Bazley's matrices for the lowest Dᵉ state of two particles of masses 5 and 1 around a charge 6

In the continuum, with a fixed nucleus, in units of 1/6 bohr and 36 hartree,
H = p₁²/10 + p₂²/2 − 1/r₁ − 1/r₂ + 1/(6r₁₂).
Bound E, the bottom of the spectrum with L = 2 and even parity.

Final and intermediate bounds are rounded outwards (lower ones down, upper ones up), with their coefficients rounded in the safe direction. Gaps come from the printed bounds.

1. No repulsion. The lowest Dᵉ levels Eₖ are −23/9 (1s3d), −81/32 (1s4d), −63/25 (1s5d) and −181/72 (1s6d), with the continuum at −5/2, so E ≥ −2.55556. The radial functions, before normalizing, are
1s of particle 1: e^(−5r); 3d of particle 2: r²e^(−r/3); 4d of particle 2: (12r² − r³)e^(−r/4); 5d of particle 2: (525r² − 70r³ + 2r⁴)e^(−r/5).

2. The matrix B of r₁₂. With x < y the two radii, r₁₂'s Legendre series contains (x²/(3y) + y)P₀. Call the radial integrals Dₖ. For example, particle 1's 1s cloud, spherically averaged, lies at a mean distance r + 1/(25r) − (1/(25r) + 0.1)e^(−10r) from a point at radius r.
B₁₁ = D₀ ≈ 10.5044
B₁₂ = D₀ ≈ −3.38226
B₂₂ = D₀ ≈ 21.0025
B₁₃ = D₀ ≈ −1.32684
B₂₃ = D₀ ≈ −6.17478
B₃₃ = D₀ ≈ 34.5016

3. Projecting the repulsion. On any span of these states, 1/(6r₁₂) ≥ B⁻¹/6 by Cauchy–Schwarz, while states outside it keep at least the next bare level. With 1s3d alone, B₁₁ ≤ 10.505 gives E ≥ min(−23/9 + 1/(6·10.505), −81/32) ≥ −2.53970.
For more states, let M = 6B + diag(1/(Eₖ − e)). By Sylvester's law of inertia, the projected operator has as many levels below e as there are Eₖ < e, less the number of M's negative pivots. Each M below comes from the rounded B, and its pivots have the same signs with the exact B.
With 1s4d added, at e = −2.53927, above one bare level, M ≈ [1.6223, −20.29356; −20.29356, 250.7033] has pivots 1.62, −3.15. So E ≥ −2.53927.
With 1s5d added, at e = −2.53915, above one bare level, M ≈ [2.0714, −20.29356, −7.96104; −20.29356, 252.5973, −37.04868; −7.96104, −37.04868, 259.2289] has pivots 2.07, 53.8, −17.5. So E ≥ −2.53915.
Likewise, at e = −2.52224, above two bare levels, M ≈ [33.0104, −20.29356, −7.96104; −20.29356, 15.0272, −37.04868; −7.96104, −37.04868, 653.4382] has pivots 33.0, 2.55, −38.0, so the second Dᵉ level is at least −2.52224.

4. A trial state. Couple the orbitals e^(−18r) (s) and r²e^(−r) (d), which have ⟨p²⟩ = 324 and 1, and ⟨1/r⟩ = 18 and 1/3.
The first has the potential 1/r − (1/r + 18)e^(−36r), which over the second's radial density (8r⁶/45)e^(−2r) gives F⁰ ≈ 1/3 − 0.0000000071 − 0.000000020 ≈ 0.333333.
Multiplying the exponents by t gives ⟨H⟩ ≤ 32.9t² − 18.27777t, whose minimum at t ≈ 0.2778 proves E ≤ −2.53857.

Result: −2.53915 ≤ E ≤ −2.53857. Relative to the trial energy's rise above step 1, 0.01699, the gaps are 6.7% (one state), 4.1% (two states) and 3.4% (three states). Removing the outer particle within this sector takes between 1.388 and 1.410 hartrees.

Second case. With a fixed nucleus, in units of 1/10 bohr and 100 hartree,
H = p₁²/10 + p₂²/2 − 1/r₁ − 1/r₂ + 1/(10r₁₂).

1. No repulsion. The lowest Dᵉ levels Eₖ are −23/9 (1s3d), −81/32 (1s4d), −63/25 (1s5d) and −181/72 (1s6d), with the continuum at −5/2, so E ≥ −2.555556. The radial functions, before normalizing, are
1s of particle 1: e^(−5r); 3d of particle 2: r²e^(−r/3); 4d of particle 2: (12r² − r³)e^(−r/4); 5d of particle 2: (525r² − 70r³ + 2r⁴)e^(−r/5).

2. The matrix B of r₁₂. Call the radial integrals Dₖ. For example, particle 1's 1s cloud, spherically averaged, lies at a mean distance r + 1/(25r) − (1/(25r) + 0.1)e^(−10r) from a point at radius r.
B₁₁ = D₀ ≈ 10.50444
B₁₂ = D₀ ≈ −3.382258
B₂₂ = D₀ ≈ 21.00250
B₁₃ = D₀ ≈ −1.326845
B₂₃ = D₀ ≈ −6.174782
B₃₃ = D₀ ≈ 34.50160

3. Projecting the repulsion. On any span of these states, 1/(10r₁₂) ≥ B⁻¹/10 by Cauchy–Schwarz, while states outside it keep at least the next bare level. With 1s3d alone, B₁₁ ≤ 10.505 gives E ≥ min(−23/9 + 1/(10·10.505), −81/32) ≥ −2.546037.
For more states, let M = 10B + diag(1/(Eₖ − e)).
With 1s4d added, at e = −2.545651, above one bare level, M ≈ [4.08076, −33.822580; −33.822580, 279.46462] has pivots 4.08, −0.87. So E ≥ −2.545651.
With 1s5d added, at e = −2.545536, above one bare level, M ≈ [5.23957, −33.822580, −13.268450; −33.822580, 280.02360, −61.747820; −13.268450, −61.747820, 384.17640] has pivots 5.24, 61.7, −1.60. So E ≥ −2.545536.
Likewise, at e = −2.525845, above two bare levels, M ≈ [71.38633, −33.822580, −13.268450; −33.822580, 25.01112, −61.747820; −13.268450, −61.747820, 516.10240] has pivots 71.4, 8.99, −1.46, so the second Dᵉ level is at least −2.525845.

4. A trial state. Couple the orbitals e^(−17r) (s) and r²e^(−r) (d), which have ⟨p²⟩ = 289 and 1, and ⟨1/r⟩ = 17 and 1/3.
The first has the potential 1/r − (1/r + 17)e^(−34r), which over the second's radial density (8r⁶/45)e^(−2r) gives F⁰ ≈ 1/3 − 0.0000000098 − 0.000000028 ≈ 0.333333.
Multiplying the exponents by t gives ⟨H⟩ ≤ 29.4t² − 17.30000t, whose minimum at t ≈ 0.2942 proves E ≤ −2.544982.

Result: −2.545536 ≤ E ≤ −2.544982. Relative to the trial energy's rise above step 1, 0.010574, the gaps are 10.0% (one state), 6.3% (two states) and 5.2% (three states). Removing the outer particle within this sector takes between 4.498 and 4.554 hartrees.

Third case. With a fixed nucleus, in units of 1/20 bohr and 400 hartree,
H = p₁²/10 + p₂²/2 − 1/r₁ − 1/r₂ + 1/(20r₁₂).

1. No repulsion. As in the last case.

2. The matrix B of r₁₂. Call the radial integrals Dₖ. For example, particle 1's 1s cloud, spherically averaged, lies at a mean distance r + 1/(25r) − (1/(25r) + 0.1)e^(−10r) from a point at radius r.
B₁₁ = D₀ ≈ 10.5044
B₁₂ = D₀ ≈ −3.38226
B₂₂ = D₀ ≈ 21.0025
B₁₃ = D₀ ≈ −1.32684
B₂₃ = D₀ ≈ −6.17478
B₃₃ = D₀ ≈ 34.5016

3. Projecting the repulsion. On any span of these states, 1/(20r₁₂) ≥ B⁻¹/20 by Cauchy–Schwarz, while states outside it keep at least the next bare level. With 1s3d alone, B₁₁ ≤ 10.505 gives E ≥ min(−23/9 + 1/(20·10.505), −81/32) ≥ −2.550796.
For more states, let M = 20B + diag(1/(Eₖ − e)).
With 1s4d added, at e = −2.550566, above one bare level, M ≈ [9.6693, −67.64520; −67.64520, 471.8206] has pivots 9.67, −1.42. So E ≥ −2.550566.
With 1s5d added, at e = −2.550495, above one bare level, M ≈ [12.4812, −67.64520, −26.53680; −67.64520, 472.0115, −123.49560; −26.53680, −123.49560, 722.8243] has pivots 12.5, 105, −11.6. So E ≥ −2.550495.
Likewise, at e = −2.528557, above two bare levels, M ≈ [173.0490, −67.64520, −26.53680; −67.64520, 48.7169, −123.49560; −26.53680, −123.49560, 806.8954] has pivots 173, 22.3, −1.73, so the second Dᵉ level is at least −2.528557.

4. A trial state. Couple the orbitals e^(−16r) (s) and r²e^(−r) (d), which have ⟨p²⟩ = 256 and 1, and ⟨1/r⟩ = 16 and 1/3.
The first has the potential 1/r − (1/r + 16)e^(−32r), which over the second's radial density (8r⁶/45)e^(−2r) gives F⁰ ≈ 1/3 − 0.000000014 − 0.000000039 ≈ 0.333333.
Multiplying the exponents by t gives ⟨H⟩ ≤ 26.1t² − 16.31666t, whose minimum at t ≈ 0.3126 proves E ≤ −2.550128.

Result: −2.550495 ≤ E ≤ −2.550128. Relative to the trial energy's rise above step 1, 0.005428, the gaps are 12.3% (one state), 8.1% (two states) and 6.8% (three states). Removing the outer particle within this sector takes between 20.05 and 20.20 hartrees.